Temple's bound for an excited level of Li₂H₄⁹⁺ as an evenly spaced chain

Nuclei 1–6, of charges 1, 3, 1, 1, 3, 1, are fixed on the z axis at 0, 0.6, 1.2, 1.8, 2.4 and 3. An electron in ℝ³, at distances r₁, …, r₆ from them, has H = −½Δ − 1/r₁ − 3/r₂ − 1/r₃ − 1/r₄ − 3/r₅ − 1/r₆ in atomic units. We enclose the lowest level E of symmetry σu from a trial function's mean ⟨H⟩ and variance σ².

Bounds are rounded outwards (lower ones down, upper ones up), and gaps come from the printed numbers. Each basis's ⟨H⟩ and Eckart's numerator are rounded up, and ρ and Eckart's denominator down.

The point group D∞h makes the sites within {1,6}, {2,5} and {3,4} equivalent. The distances, which the sums use unrounded, are
site | to 1 | to 2 | to 3 | to 4 | to 5 | to 6 | others' charge/distance, summed
1 | 0 | 0.6 | 1.2 | 1.8 | 2.4 | 3 | 7.97
2 | 0.6 | 0 | 0.6 | 1.2 | 1.8 | 2.4 | 6.25
3 | 1.2 | 0.6 | 0 | 0.6 | 1.2 | 1.8 | 10.6

All trial functions below have E's symmetry. If ρ is at most the next level of that symmetry, then ⟨(H−E)(H−ρ)⟩ ≥ 0, so E ≥ ⟨H⟩ − σ²/(ρ − ⟨H⟩) once ⟨H⟩ < ρ. Birman–Schwinger with N Sturmian shells on each of the 6 sites and a bounded tail certifies these floors under the first three such levels:
N | lowest | second | third | time
2 | −14.9 | −9.00 | −8.04 | 40 ms
4 | −11.6 | −6.07 | −4.99 | 30 ms
6 | −10.9 | −5.40 | −4.29 | 30 ms
8 | −10.7 | −5.26 | −4.07 | 40 ms
12 | −10.6 | −5.20 | −3.95 | 0.1 s
20 | −10.48 | −5.184 | −3.917 | 0.6 s
So take ρ = −5.19.

As a first trial function u, add up
e^(−6rᵢ²) for i = 1, and its negative for i = 6;
2e^(−1.2rᵢ²) + 10e^(−6rᵢ²) + 6e^(−40rᵢ²) for i = 2, and its negative for i = 5;
e^(−1.2rᵢ²) + 2e^(−6rᵢ²) for i = 3, and its negative for i = 4.
With T = −½Δ and V = T − H, normalized u has ⟨T⟩ = 5.90, ⟨V⟩ = 16.29, ‖Tu‖² = 108.2, 2⟨Tu,Vu⟩ = 333.8 and ⟨V²⟩ = 355.9. So ⟨H⟩ is in [−10.40, −10.39] and σ² = ‖Hu‖² − ⟨H⟩² ≈ 108.2 − 333.8 + 355.9 − 108.0, from unrounded integrals, is at most 22.3, which gives E ≥ −10.40 − 22.3/5.2 ≥ −14.7.

Now give each site Gaussians with exponents 0.12×2.5ʲ, j = 0–32 for s, 0–16 for p, 0–7 for d and 2–5 for f, and keep their combinations of that symmetry; the interval integrals take 38 s. Temple uses the Ritz vector, and Lehmann's bound is Temple's maximized over the basis, which grows in j or in angular momentum, whichever gives the smaller σ². The split is the percentage of σ² within 0.03 of a site, from 0.03 to 0.3, and beyond 0.3 (uncertified).
basis | size | ⟨H⟩ | σ² ≤ | split | Temple | Lehmann | its gap/(−E)
s, j≤4 | 15 | −10.12 | 27.5 | 36/55/9 | −15.7 | −12.7 | 25%
s, j≤7 | 24 | −10.44 | 15.9 | 84/15/1 | −13.5 | −11.9 | 14%
s, j≤11 | 36 | −10.458 | 3.15 | 94/4/2 | −11.06 | −10.92 | 4.4%
s, j≤16 | 51 | −10.4583 | 0.457 | 69/19/12 | −10.546 | −10.535 | 0.73%
s, j≤21 | 66 | −10.4583 | 0.179 | 20/50/30 | −10.493 | −10.486 | 0.26%
sp, j≤21 | 117 | −10.46165 | 0.0475 | 68/20/12 | −10.4707 | −10.4700 | 0.080%
sp, j≤26 | 132 | −10.46165 | 0.0196 | 22/48/30 | −10.4654 | −10.4648 | 0.030%
spd, j≤26 | 156 | −10.461841 | 0.00357 | 91/5/4 | −10.46252 | −10.46249 | 0.0062%
spd, j≤32 | 174 | −10.4618418 | 0.000553 | 45/30/25 | −10.461947 | −10.461928 | 0.00082%
spdf, j≤32 | 186 | −10.4618421 | 0.000472 | 51/22/27 | −10.461932 | −10.461920 | 0.00074%
In the last row Temple's bound is 0.000472/5.27 ≈ 9.0×10⁻⁵ under ⟨H⟩, and beats the Sturmian floor −10.48.

Raising the top exponent from 2861 to 279397 divides σ² by 6.9 and lifts Temple's bound by 0.51, while the unrounded ⟨H⟩ moves by 4×10⁻⁵. A missing cusp costs variance in proportion to (charge × ψ)² at the site. The best ψ has |ψ| = 0.44 at {1,6}, |ψ| = 2.3 at {2,5} and |ψ| = 0.50 at {3,4}, which, counting every site, predicts shares of <1%, 99% and 1%; within 0.03 of the sites, the row s, j≤11 has <1%, 99% and 1%. In the row s, j≤4, Lehmann's vector cuts Temple's error, measured from −10.4618421, 2.3-fold although only 43% of it is the wanted state; 43% is the last row's second Ritz state, at −5.18.

Leaving out some of the 186 functions moves the two unrounded bounds as follows:
left out | ⟨H⟩ rises by | Lehmann falls by
j>11 | 3.9×10⁻⁵ | 0.29
exponents up to 0.3 | 1.1×10⁻⁶ | 1.5×10⁻⁶
p | 0.00028 | 0.0040
d | 1.2×10⁻⁵ | 0.00030
f | 3.5×10⁻⁷ | 8.7×10⁻⁶
those on {1,6} | 0.0018 | 0.0042
those on {2,5} | 0.27 | 0.86
those on {3,4} | 0.0029 | 0.0056

With ρ = −9 from N = 2, Temple's last gap would be 0.00032 in place of 9.0×10⁻⁵. Lehmann's method with two levels under ρ = −3.92 gives E ≥ −10.461905. Its floor for the second level of this symmetry, with the second Ritz value, puts that level in [−5.180290, −5.180213], which is [5.28155, 5.28170] above E. By Eckart's inequality, at most (⟨H⟩ − E)/(ρ − E) ≤ 6.3×10⁻⁵/5.27 ≤ 1.2×10⁻⁵ of the last Ritz vector's squared norm lies outside the true state. Altogether −10.461905 ≤ E ≤ −10.4618421.